Sturmian bounds for H₁₃¹²⁺ as a centred octahedron with a larger concentric octahedron

Nucleus 1 (charge 1) is at the origin; nuclei 2–7 (charge 1) are 1.2 from the origin along ±x, ±y and ±z; nuclei 8–13 (charge 1) are 2.4 from the origin along ±x, ±y and ±z. They are held fixed. An electron in ℝ³, at distances r₁, …, r₁₃ from them, has H = −½Δ − 1/r₁ − … − 1/r₁₃ in atomic units. We enclose its ground energy E.

Bounds are rounded outwards (lower ones down, upper ones up), and the ratios Mv/v up for E's lower bound and down for its upper one. Gaps and percentages of −E come from the printed bounds.

The point group Oh makes the sites within {2–7} and {8–13} equivalent. The table gives the distances Rᵢⱼ, the potential of the other charges Zⱼ, and ⟨H⟩ (rounded up) in each nucleus's own 1s orbital. Distances, overlaps and matrices are shown rounded, but used unrounded.
site | to 1 | to 2–7 | to 8–13 | Σ Zⱼ/Rᵢⱼ | 1s energy
1 | – | 1.2 (×6) | 2.4 (×6) | 7.50 | −6.93
2 | 1.2 | 1.70 (×4), 2.4 | 1.2, 2.68 (×4), 3.6 | 6.21 | −6.12
8 | 2.4 | 1.2, 2.68 (×4), 3.6 | 3.39 (×4), 4.8 | 4.41 | −4.69
Site 1 gives E ≤ −6.93, and merging all 13 units of charge gives E ≥ −84.5.

In the inner product of −½Δ + k²/2, k/rᵢ = Σₙ Pᵢₙ/n, where Pᵢₙ projects on the n² Sturmians of shell n about site i (hydrogen orbitals, all with exponent k). So H ≥ −k²/2 exactly when K = Σ ZᵢPᵢₙ/n is at most k (Birman–Schwinger). Past shell N, replacing 1/n by 1/(N+1) raises K and gives a lower bound on E, while replacing it by 0 gives an upper bound. As Σₙ Pᵢₙ = 1, either leaves a finite matrix.

For N = 1, K ≤ 6.5 + ½Σ ZᵢPᵢ₁, and that sum's nonzero eigenvalues are those of Mᵢⱼ = S(Rᵢⱼ)Zⱼ, with the overlap S(R) = (1+kR)e^(−kR). For a positive v, the top one lies between the least and greatest (Mv)ᵢ/vᵢ (Collatz–Wielandt). At k = 7.1, S(1.2) = 0.0019 and the rest are under 0.0005. With v = 1 the greatest ratio is 1.012. So K ≤ 6.5 + 1.012/2 ≤ 7.1, and E ≥ −25.205.
For the upper bound, K ≥ Σ ZᵢPᵢ₁. At k = 2.1, S(1.2) = 0.283, S(1.70) = 0.129, S(2.4) = 0.039, S(2.68) = 0.024, S(3.39) = 0.0065, S(3.6) = 0.0045 and the rest are under 0.0005. Here are M, with its columns summed over equivalent sites, and a v:
M | 1 | 2–7 | 8–13 | v | Mv/v
1 | 1 | 1.699 | 0.235 | 8 | 2.120
2 | 0.283 | 1.556 | 0.382 | 5 | 2.162
8 | 0.039 | 0.382 | 1.027 | 2 | 2.139
So K reaches 2.120 ≥ 2.1, and E ≤ −2.205.

More shells, with k tuned, give these bounds in interval arithmetic. Only functions invariant under Oh are needed, as the ground state is positive.
N | functions | tail 13/(N+1) | lower | upper | gap/(−E) | time
1 | 3 | 13/2 | −24.6 | −2.2 | 293% | 20 ms
2 | 8 | 13/3 | −12.8 | −3.6 | 120% | 20 ms
3 | 15 | 13/4 | −9.18 | −4.99 | 55% | 20 ms
4 | 24 | 13/5 | −8.18 | −5.97 | 29% | 20 ms
6 | 56 | 13/7 | −7.71 | −7.22 | 6.4% | 30 ms
8 | 106 | 13/9 | −7.665 | −7.616 | 0.64% | 30 ms
12 | 280 | 1 | −7.656 | −7.644 | 0.16% | 0.1 s
16 | 582 | 13/17 | −7.6532 | −7.6487 | 0.059% | 0.6 s
20 | 1046 | 13/21 | −7.6525 | −7.6502 | 0.030% | 2.1 s
From N = 12 to 20 the gap falls like N^−3.2. The upper bound passes site 1's −6.93 by N = 6. An uncertified Ritz calculation in 559 Gaussians gives −7.6516.

A cut only misprices the weight beyond it. Here, uncertified, are the N = 20 trial state's weights ⟨Pᵢₙ⟩ in percent, the Gaussians' ⟨1/rᵢ⟩ = −∂E/∂Zᵢ, and the same derivative of the N = 2 lower bound.
site | n=1 | 2 | 3 | 4 | 5 | 6 | 7 | 8 | n>8 | ⟨1/rᵢ⟩ | at N=2
1 | 38.0 | 41.8 | 16.9 | 2.2 | 0.9 | <0.1 | 0.1 | <0.1 | 0.1 | 1.48 | 3.10
2 | 5.7 | 18.0 | 33.6 | 30.7 | 10.1 | 0.8 | 0.3 | 0.2 | 0.6 | 0.814 | 1.89
8 | 0.1 | 0.6 | 3.6 | 12.0 | 24.8 | 30.7 | 20.1 | 5.4 | 2.7 | 0.418 | 1.62
So ⟨−½Δ⟩ ≈ −7.652 + 1.48 + 6×0.814 + 6×0.418 ≈ 1.2. Cutting only some sites from 16 shells to 2 drops the lower bound from −7.654 to −10.40 for {8–13} (36% of −E), −8.397 for {2–7} (9.7%) and −7.663 for {1} (0.12%).

Taking one nucleus away, with the others fixed, releases its repulsion less the rise in E:
removed | N | new E | repulsion lost | net energy released
1 | 16 | [−6.3751, −6.3717] | 7.5 | [6.2192, 6.2249]
2 | 11 | [−6.918, −6.904] | [6.2088, 6.2089] | [5.460, 5.477]
8 | 11 | [−7.246, −7.233] | [4.4053, 4.4054] | [3.985, 4.002]
Losing nucleus 1 provably releases most among these.